A sum of squares for a Heisenberg magnet on a graph of six sites and seven bonds

Site i has spin sᵢ and spin vector Sᵢ (ħ = 1). Enclose the lowest eigenvalue E₀ of
  (a) H = 2S₁·S₂ + S₂·S₃ + 4S₂·S₄ + S₃·S₄ + 4S₃·S₅ + S₄·S₅ + 2S₅·S₆, with all spins 1/2
  (b) H = 2S₁·S₂ + 2S₂·S₃ + 2S₂·S₄ + 2S₃·S₄ + S₃·S₅ + S₄·S₅ + 2S₅·S₆, with all spins 1/2

Bounds are rounded outwards (lower ones down, upper ones up). Percentages come from the rounded numbers as printed.

(a) The aim is to write the energy as a constant plus squares A†A, whose means cannot be negative. Write [i j] for 4Sᵢ·Sⱼ. For spins ½, [i j]² = 3 − 2[i j] and [i j][j k] + [j k][i j] = 2[i k]. H is unchanged by the site permutation (1 6)(2 5)(3 4). Average the ground state over the group that this generates, and write ≃ between operators that then have equal means. Let K = 4H ≃ 4[1 2] + 2[2 3] + 8[2 4] + [3 4], and take
  A₁ = 15 + 5[3 5] + [4 5] + 3[5 6]
    A₁² = 330 + 100[3 5] + 28[4 5] + 72[5 6] + 10[3 4] + 30[3 6] + 6[4 6] ≃ 330 + 100[2 4] + 28[2 3] + 72[1 2] + 10[3 4] + 30[1 4] + 6[1 3]
  A₂ = 1 − 3[1 2] − [1 3] − 5[1 4]
    A₂² = 106 − 24[1 2] − 4[1 3] − 60[1 4] + 6[2 3] + 30[2 4] + 10[3 4]
Let W = 2A₁² + A₂², and compare it with the energy term by term:
operator | coefficient in W | in 30K
[1 2] | 2·72 − 24 = 120 | 120
[2 3] | 2·28 + 6 = 62 | 60
[2 4] | 2·100 + 30 = 230 | 240
[3 4] | 2·10 + 10 = 30 | 30
[1 4] | 2·30 − 60 = 0 | 0
[1 3] | 2·6 − 4 = 8 | 0
1 | 2·330 + 106 = 766 | 0
So 30K ≃ W − 766 − 2[2 3] + 10[2 4] − 8[1 3]. As ⟨W⟩ ≥ 0 and each bracket is −3 or 1, 4E₀ ≥ (−766 − 2 − 30 − 8)/30 = −403/15 ≥ −26.8667.

For an upper bound, take −a + 3b − c, where a = (1,2)(3,5)(4,6), b = (1,6)(2,4)(3,5), c = (1,3)(2,4)(5,6) are products of singlets (↑↓ − ↓↑)/√2. Between two of them, Sᵢ·Sⱼ is −3/4 or 3/4 times the overlap if their bonds link i to j in an odd or even number of steps, and otherwise 0. So
  ⟨a|H|a⟩ = (3/4)(−2 − 4) = −9/2
  ⟨a|b⟩ = −1/2, ⟨a|H|b⟩ = (−3/8)(−2 − 4 − 4) = 15/4
  ⟨a|c⟩ = 1/4, ⟨a|H|c⟩ = (3/16)(−2 + 1 − 4 − 1 − 4 + 1 − 2) = −33/16
  ⟨b|H|b⟩ = (3/4)(−4 − 4) = −6
  ⟨b|c⟩ = −1/2, ⟨b|H|c⟩ = (−3/8)(−4 − 4 − 2) = 15/4
  ⟨c|H|c⟩ = (3/4)(−4 − 2) = −9/2
and ⟨H⟩ = [−9/2 − 6·(15/4) + 2·(−33/16) + 9·(−6) − 6·(15/4) − 9/2]/[1 − 6·(−1/2) + 2·(1/4) + 9 − 6·(−1/2) + 1] = −897/140 ≤ −6.4071.

Hence −6.7167 ≤ E₀ ≤ −6.4071, a gap of 4.8% of the trial energy's depth below the spectrum's mean (at 0). Numerically (uncertified) E₀ ≈ −6.5067, so the lower bound has 68% of the slack.

(b) H is unchanged by the site permutation (3 4). Average the ground state over the group that this generates, and write ≃ between operators that then have equal means. Let K = 4H ≃ 2[1 2] + 4[2 3] + 2[3 4] + 2[3 5] + 2[5 6], and take
  A₁ = [1 2] + [1 3] + [1 4] − [3 4]
    A₁² = 12 − 2[1 2] + 2[2 3] + 2[2 4] − 2[1 2][3 4] − 4[1 3] − 4[1 4] ≃ 12 − 2[1 2] + 4[2 3] − 2[1 2][3 4] − 8[1 3]
  A₂ = 9 + 2[1 2] + 2[2 3] + 2[2 4] + [3 4]
    A₂² = 120 + 28[1 2] + 32[2 3] + 32[2 4] + 24[3 4] + 8[1 3] + 8[1 4] + 4[1 2][3 4] ≃ 120 + 28[1 2] + 64[2 3] + 24[3 4] + 16[1 3] + 4[1 2][3 4]
  A₃ = [3 6] + [4 6]
    A₃² = 6 − 2[3 6] + 2[3 4] − 2[4 6] ≃ 6 − 4[3 6] + 2[3 4]
  A₄ = 6 + [3 5] + [4 5] + 2[5 6]
    A₄² = 54 + 10[3 5] + 10[4 5] + 16[5 6] + 2[3 4] + 4[3 6] + 4[4 6] ≃ 54 + 20[3 5] + 16[5 6] + 2[3 4] + 8[3 6]
Let W = 10A₁² + 5A₂² + 18A₃² + 9A₄²:
operator | in W | in 90K
[1 2] | 10·(−2) + 5·28 = 120 | 180
[2 3] | 10·4 + 5·64 = 360 | 360
[3 4] | 5·24 + 18·2 + 9·2 = 174 | 180
[3 5] | 9·20 = 180 | 180
[5 6] | 9·16 = 144 | 180
[1 2][3 4] | 10·(−2) + 5·4 = 0 | 0
[1 3] | 10·(−8) + 5·16 = 0 | 0
[3 6] | 18·(−4) + 9·8 = 0 | 0
1 | 10·12 + 5·120 + 18·6 + 9·54 = 1314 | 0
So 90K ≃ W − 1314 + 60[1 2] + 6[3 4] + 36[5 6]. Thus 4E₀ ≥ (−1314 − 180 − 18 − 108)/90 = −18.

For an upper bound, take the state with
  the singlets S₁·S₂ = S₃·S₄ = S₅·S₆ = −3/4
A bond between separate factors of the state gives ⟨Sᵢᶻ⟩⟨Sⱼᶻ⟩. This gives ⟨H⟩ = 2·(−3/4) + 2·(−3/4) + 2·(−3/4) = −9/2 = −4.5. The bounds meet, so E₀ = −9/2 = −4.5.